Squares of spin sums for a Heisenberg magnet on a graph of seven sites and eleven bonds

Site i has spin sᵢ and spin vector Sᵢ (ħ = 1). Enclose the lowest eigenvalue E₀ of
  (a) H = 3S₁·S₂ + 3S₁·S₃ + 3S₁·S₄ + 4S₂·S₅ + 3S₃·S₄ + 2S₃·S₅ + 4S₃·S₆ + 2S₄·S₅ + 4S₄·S₆ + 4S₅·S₇ + 2S₆·S₇, with all spins 7/2
  (b) H = 3S₁·S₂ + S₁·S₃ + S₁·S₄ + S₂·S₅ + 3S₃·S₄ + S₃·S₅ + S₃·S₆ + S₄·S₅ + S₄·S₆ + 2S₅·S₇ + S₆·S₇, with all spins 7/2

Bounds are rounded outwards (lower ones down, upper ones up). Percentages come from the rounded numbers as printed.

(a) Each Sᵢ² is a number, so any diagonal may be added to the matrix of couplings. The diagonal (9, 7, 6, 6, 12, 10, 6) makes it positive semidefinite:
  2H + 9S₁² + 7S₂² + 6S₃² + 6S₄² + 12S₅² + 10S₆² + 6S₇² = (2/3)(2S₅ + S₆ + 3S₇)² + (1/7)(3S₁ + 7S₂ + 4S₅)² + (4/21)(3S₃ + 3S₄ − S₅ + 7S₆)² + (3/28)(−2S₁ + 3S₃ + 3S₄ + 8S₅)² + (51/28)(2S₁ + S₃ + S₄)² + (3/2)(S₃ − S₄)².
So E₀ ≥ −[9·(63/4) + 7·(63/4) + 6·(63/4) + 6·(63/4) + 12·(63/4) + 10·(63/4) + 6·(63/4)]/2 = −441. Not every square can vanish:
  (2S₁ + S₃ + S₄)² ≥ 7. With A = S₁ and B = S₃ + S₄ it equals 2(A + B)² + 2A² − B², which is least when A + B, A and B have the spins 5/2, 7/2 and 6.
  (S₃ − S₄)² ≥ 7. With A = S₃ and B = S₄ it equals −(A + B)² + 2A² + 2B², which is least when the spins are 7, 7/2 and 7/2.
This adds [(51/28)·7 + (3/2)·7]/2, and E₀ ≥ −3435/8 = −429.375.

For an upper bound, take coherent spins in a plane, with sites 1 to 7 at 0°, 180°, 180°, 180°, 0°, 0°, 180°. Each bond gives its coupling times sᵢsⱼ times a cosine. Leaving out any zeros, ⟨H⟩ = (147/4)·(−1) + (147/4)·(−1) + (147/4)·(−1) + 49·(−1) + 147/4 + (49/2)·(−1) + 49·(−1) + (49/2)·(−1) + 49·(−1) + 49·(−1) + (49/2)·(−1) = −343. For classical vectors of lengths sᵢ the same identity gives H ≥ −343, so this is a classical ground state.

To do better, take the state with
  S₂ + S₃ + S₄ + S₇ (spin 14) and S₁ + S₅ + S₆ (spin 21/2) coupled to spin 7/2 up, with scalar product −315/2 and ⟨S₁ᶻ⟩ = ⟨S₅ᶻ⟩ = ⟨S₆ᶻ⟩ = −49/18, ⟨S₂ᶻ⟩ = ⟨S₃ᶻ⟩ = ⟨S₄ᶻ⟩ = ⟨S₇ᶻ⟩ = 35/12
In a group of sites at its largest spin p, Sᵢ acts as sᵢ/p times the group's spin, and an inner bond gives sᵢsⱼ. The moments follow from a rule: if spins p and q are coupled to total spin S with Sᶻ = S, the first has the mean z component [S(S+1) + p(p+1) − q(q+1)]/(2S + 2). This gives ⟨H⟩ = 3·(−105/8) + 3·(−105/8) + 3·(−105/8) + 4·(−105/8) + 3·(49/4) + 2·(−105/8) + 4·(−105/8) + 2·(−105/8) + 4·(−105/8) + 4·(−105/8) + 2·(−105/8) = −2961/8 = −370.125.

Hence −429.375 ≤ E₀ ≤ −370.125, a gap of 16% of the trial energy's depth below the spectrum's mean (at 0).

(b) The diagonal (4, 4, 3, 3, 4, 2, 3) makes the couplings positive semidefinite:
  2H + 4S₁² + 4S₂² + 3S₃² + 3S₄² + 4S₅² + 2S₆² + 3S₇² = (1/3)(2S₅ + S₆ + 3S₇)² + (1/4)(3S₁ + 4S₂ + S₅)² + (1/15)(3S₃ + 3S₄ − 2S₅ + 5S₆)² + (1/28)(7S₁ + 4S₃ + 4S₄ − 3S₅)² + (64/35)(S₃ + S₄ + S₅)².
So E₀ ≥ −[4·(63/4) + 4·(63/4) + 3·(63/4) + 3·(63/4) + 4·(63/4) + 2·(63/4) + 3·(63/4)]/2 = −1449/8 = −181.125. Also
  (S₃ + S₄ + S₅)² ≥ 3/4, as its spin is at least 1/2.
This adds [(64/35)·(3/4)]/2, and E₀ ≥ −180.4393.

For an upper bound, take coherent spins in a plane, with sites 1 to 7 at 0°, 180°, 240°, 120°, 0°, 0°, 180°. Then ⟨H⟩ = (147/4)·(−1) + (49/4)·(−1/2) + (49/4)·(−1/2) + (49/4)·(−1) + (147/4)·(−1/2) + (49/4)·(−1/2) + (49/4)·(−1/2) + (49/4)·(−1/2) + (49/4)·(−1/2) + (49/2)·(−1) + (49/4)·(−1) = −1127/8 = −140.875. For classical vectors the same identity gives H ≥ −1127/8, so this is a classical ground state.

To do better, take the state with
  S₂ + S₇ (spin 7) and S₁ + S₅ + S₆ (spin 21/2) coupled to spin 7/2 up, with scalar product −161/2 and ⟨S₁ᶻ⟩ = ⟨S₅ᶻ⟩ = ⟨S₆ᶻ⟩ = 161/54, ⟨S₂ᶻ⟩ = ⟨S₇ᶻ⟩ = −49/18
  the singlet S₃·S₄ = −63/4
A bond between separate factors of the state gives ⟨Sᵢᶻ⟩⟨Sⱼᶻ⟩. This gives ⟨H⟩ = 3·(−161/12) − 161/12 + 3·(−63/4) + 2·(−161/12) − 161/12 = −847/6 ≤ −141.1666.

Hence −180.4393 ≤ E₀ ≤ −141.1666, a gap of 28% of the trial energy's depth below the spectrum's mean (at 0).